The magnetization curve of the spin-(1, 1, ½) Heisenberg chain with pendant triangles

Each cell n ∈ ℤ has spins aₙ, bₙ and cₙ of lengths 1, 1 and ½ (ħ = 1), and

H = H₀ − h Sᶻ_total, with H₀ = Σₙ [−aₙ·aₙ₊₁ + 0.25 (aₙ·bₙ + aₙ·cₙ) + bₙ·cₙ].

Bound M, the ground state's Sᶻ per cell, for h ≥ 0.

Bounds on energies, M and h are rounded outwards (lower ones down, upper ones up).

Let e(h) be the ground-state energy per cell. At h = 1.6, the translates of

K = −a₁·a₂ + 0.25 a₁·b₁ + 0.25 a₁·c₁ + b₁·c₁ − 0.8 aᶻ₁ − 0.8 aᶻ₂ − 1.6 bᶻ₁ − 1.6 cᶻ₁

add up to H. The lowest sectors of K begin at −2.836 for total Sᶻ = ½ (13 states), −3.566 for 3/2 (9), −4.275 for 5/2 (4) and −4.125 for 7/2 (1). So e(1.6) ≥ −4.275.

Below, L ≤ e comes in the same way from clusters of up to seven spins, with the best added operator that cancels between translates. A matrix-product state with ⟨H₀⟩ ≤ ε and magnetization m (both rounded safely) gives e ≤ U = ε − hm, rounded up. Reversing all spins shows that M ≥ 0 for h > 0. A ground state at h is a trial state at h′, so (h′ − h)M ≤ U(h) − L(h′), and the best h′ on each side gives the last column. A cluster certificate proves M = 2.5 for h > 1.751.

h | ε | m | U | L | proved M
0 | −2.1569 | 0.3092 | −2.1569 | −2.194 | within ±0.61
0.2 | −2.1331 | 0.6282 | −2.2587 | −2.277 | 0.32 to 1.09
0.4 | −1.87499 | 1.5 | −2.47499 | −2.47501 | 0.98 to 1.51
0.6 | −1.87499 | 1.5 | −2.77499 | −2.77501 | 1.49990 to 1.50001
0.8 | −1.87499 | 1.5 | −3.07499 | −3.07501 | 1.49995 to 1.50002
1 | −1.87499 | 1.5 | −3.37499 | −3.37501 | 1.49996 to 1.50002
1.2 | −1.87499 | 1.5 | −3.67499 | −3.67501 | 1.49997 to 1.50003
1.4 | −1.87499 | 1.5 | −3.97499 | −3.97501 | 1.49998 to 1.50005
1.6 | −1.87499 | 1.5 | −4.27499 | −4.275 | 1.49 to 1.76
1.8 | −0.125 | 2.5 | −4.625 | −4.625 | 2.5

The trial energy −1.87499 − 1.5h exceeds L(0.4) by at most 0.00002 and L(1.6) by at most 0.00001, so 1.5 − 0.00002/(h − 0.4) ≤ M ≤ 1.5 + 0.00001/(1.6 − h) in between. For 0.7 ≤ h ≤ 1.3, this keeps M within 1.49993 to 1.50004, where 3/2 is 3/5 of saturation. The trial state at h = 0.4 has, averaged over n, ⟨aᶻₙ⟩ = 1.000, ⟨bᶻₙ⟩ = 0.667, ⟨cᶻₙ⟩ = −0.167, ⟨aₙ·aₙ₊₁⟩ = 1.000, ⟨aₙ·bₙ⟩ = 0.667, ⟨aₙ·cₙ⟩ = −0.167 and ⟨bₙ·cₙ⟩ = −1.000.

At h = 1, the rows 0.4 and 1.6 give (−2.47501 + 3.37499)/0.6 ≤ M ≤ (−3.37499 + 4.275)/0.6.

The rounded table can't prove an exactly flat plateau, but it limits how wide one can be. A state of magnetization M has ⟨H₀⟩ ≥ L + hM for every row of the first table. To be a ground state it must lie at or below every trial energy, which is possible only between the fields listed here for chosen values of M.

M | ⟨H₀⟩ ≥ | lowest h | highest h
1/2 | −2.177 | 0 | (−1.87499 + 2.177)/(1.5 − 0.5) ≤ 0.31
3/2 | −1.875 | (−1.875 + 2.1331)/(1.5 − 0.6282) ≥ 0.29 | (−0.125 + 1.875)/(2.5 − 1.5) ≤ 1.75